Is there a complete gap above band 1 of a hexagonal lattice with plane group p3m1?

An atom in the infinite continuum has H = −∇² + V with

V = −0.6 [cos x + cos y + cos(x − y)] − 0.8 [sin x − sin y − sin(x − y)].

The coordinates are the phases bᵢ·r of the cell's reciprocal basis, so ∇² = ∂x² + ∂x∂y + ∂y², with energies in units of ħ²b₁²/2m. Reciprocal vectors G = (h, j) have integer entries, and |G|² = h² + hj + j². Bound Δ = min E₂(k) − max E₁(k), over the whole Brillouin zone of the primitive cell.

Bounds are rounded outwards (lower ones down, upper ones up), and squared distances are rounded up. Percentages and bounds on Δ come from the printed numbers, unless marked “before rounding” or “by slope”.

Term by term V ≥ −(0.6×3 + 0.8×3) = −4.2, and subdividing the cell proves V ≥ v = −1.81. Treated as separate oscillators (uncertified), the wells give Δ ≈ 0.37.

well at (in units of π) | per primitive cell | V | curvatures κ | quanta √(2κ) | lowest level
(0, 0) | 1 | −1.80 | 0.900, 0.900 | 1.34, 1.34 | −0.46
(2/3, 4/3) | 1 | −1.18 | 0.589, 0.589 | 1.09, 1.09 | −0.09

Symmetry and time reversal leave 1/12 of the zone, a triangle with corners Γ = (0, 0), M = (1/2, 0) and K = (1/3, 1/3), where |k|² ≤ 1/3. Plane waves up to a cutoff give upper bounds. On the rest H(k) ≥ d(G) = (|G| − |k|max)² − 1.81. If every d exceeds 0.1, subtracting Σ V|G⟩⟨G|V/(d − 0.1) over them (Schur) gives a lower matrix, whose levels below 0.1 are lower bounds at every k. Where a coarse search puts the edges, the two matrices give:

G² up to | waves | least d | E₁ at K | E₂ at K
3 | 13 | (√4 − 0.577)² − 1.81 ≈ 0.2 | [−7.989, −0.569] | [−5.511, −0.244]
4 | 19 | (√7 − 0.577)² − 1.81 ≈ 2.5 | [−0.629, −0.610] | [−0.295, −0.281]
13 | 55 | (√16 − 0.577)² − 1.81 ≈ 9.9 | [−0.617584, −0.617581] | [−0.286288, −0.286286]

With 55 waves, the symmetry points and corners show that Δ ≤ −0.286 + 0.618 = 0.332:

k | levels for V = 0 | E₁ | E₂
Γ | 0, 1 (×6) | [−0.697, −0.696] | [−0.001, 0.000]
M | 1/4 (×2) | [−0.630, −0.629] | [−0.263, −0.262]
K | 1/3 (×3) | [−0.618, −0.617] | [−0.287, −0.286]

In between, use that H(k) − |k|² is affine in k. Cut the domain into six cells and freeze the lowest state of each centre. Its energy is at least E₁ and convex in k, so the corners prove E₁ ≤ −0.586:

corners | top Ritz value there
Γ, (1/4, 0), (1/6, 1/6) | −0.679, −0.661, −0.648
(1/6, 1/6), (1/3, 1/12), (1/4, 1/4) | −0.651, −0.634, −0.621
(1/4, 0), M, (1/6, 1/6) | −0.658, −0.586, −0.646
(1/4, 1/4), (1/3, 1/12), K | −0.626, −0.623, −0.593
(1/3, 1/12), (5/12, 1/6), K | −0.619, −0.620, −0.597
(1/3, 1/12), M, (5/12, 1/6) | −0.628, −0.622, −0.616

For E₂, cut the domain afresh, and in each cell add to the lower matrix a large multiple of the projector on the centre's lowest state. That has rank one, so the least eigenvalue μ is still at most E₂. For any point c, μ − |k − c|² is concave in k, so its least value at the corners bounds the whole cell. With rounded entries this gives E₂ ≥ −0.301:

corners | μ there | c | squared distance to c | least difference
Γ, (1/4, 0), (1/6, 1/6) | −0.002, −0.153, −0.184 | (1/6, 1/6) | 0.084, 0.021, 0 | −0.184
(1/6, 1/6), (1/3, 1/12), (1/4, 1/4) | −0.184, −0.237, −0.264 | (1/4, 1/4) | 0.021, 0.021, 0 | −0.264
(1/4, 0), M, (1/6, 1/6) | −0.156, −0.291, −0.183 | M | 0.063, 0, 0.084 | −0.291
(1/4, 1/4), (1/3, 1/12), K | −0.262, −0.240, −0.299 | (0.33, 0.33) | 0.020, 0.061, 0.001 | −0.301
(1/3, 1/12), (5/12, 1/6), K | −0.246, −0.276, −0.297 | (0.33, 0.31) | 0.051, 0.016, 0.001 | −0.298
(1/3, 1/12), M, (5/12, 1/6) | −0.243, −0.265, −0.276 | (0.44, 0.13) | 0.019, 0.013, 0.002 | −0.278

Conversely, E₁ ≥ −0.617584 at K and E₂ ≤ −0.286286 there too, so Δ ≤ 0.331298. The slack is the distance to that, as a share of its size. Now bisect the worst cell repeatedly, each half keeping its parent's bound if that is better. Here the corner values and distances aren't rounded. For comparison, the last column uses only that √(E + 1.81) has slope at most 1 in k, with at least as many cells.

cells | max E₁ ≤ | min E₂ ≥ | Δ ≥ | slack | time | Δ ≥, by slope
1 + 1 | −0.536 | −0.332 | 0.204 | 38% | 8 ms | −1.195
6 + 6 | −0.586 | −0.299 | 0.287 | 13% | 62 ms | −0.375
24 + 24 | −0.61719 | −0.28634 | 0.33085 | 0.14% | 0.2 s | 0.049
100 + 24 | −0.617581 | −0.286336 | 0.331245 | 0.016% | 0.5 s | 0.216

So 0.331245 ≤ Δ ≤ 0.331298, and the gap is complete. Before rounding, the cutoff's uncertainty in the two levels behind the upper bound makes up 5.5% of this interval. Discarding the cells whose bounds rule them out puts the maximum within 0.019 of K and the minimum within 0.016 of K, up to symmetry. The oscillator estimate is about 1.1 times the gap.

The same proof at other depths gives:

V scaled by | max E₁ | min E₂ | Δ
0.25 | [0.151, 0.152] | [0.213, 0.214] | [0.061, 0.063]
0.5 | [−0.078, −0.077] | [0.064, 0.065] | [0.141, 0.143]
0.75 | [−0.338, −0.337] | [−0.105, −0.104] | [0.232, 0.234]
1 | [−0.617584, −0.617581] | [−0.286336, −0.286286] | [0.331245, 0.331298]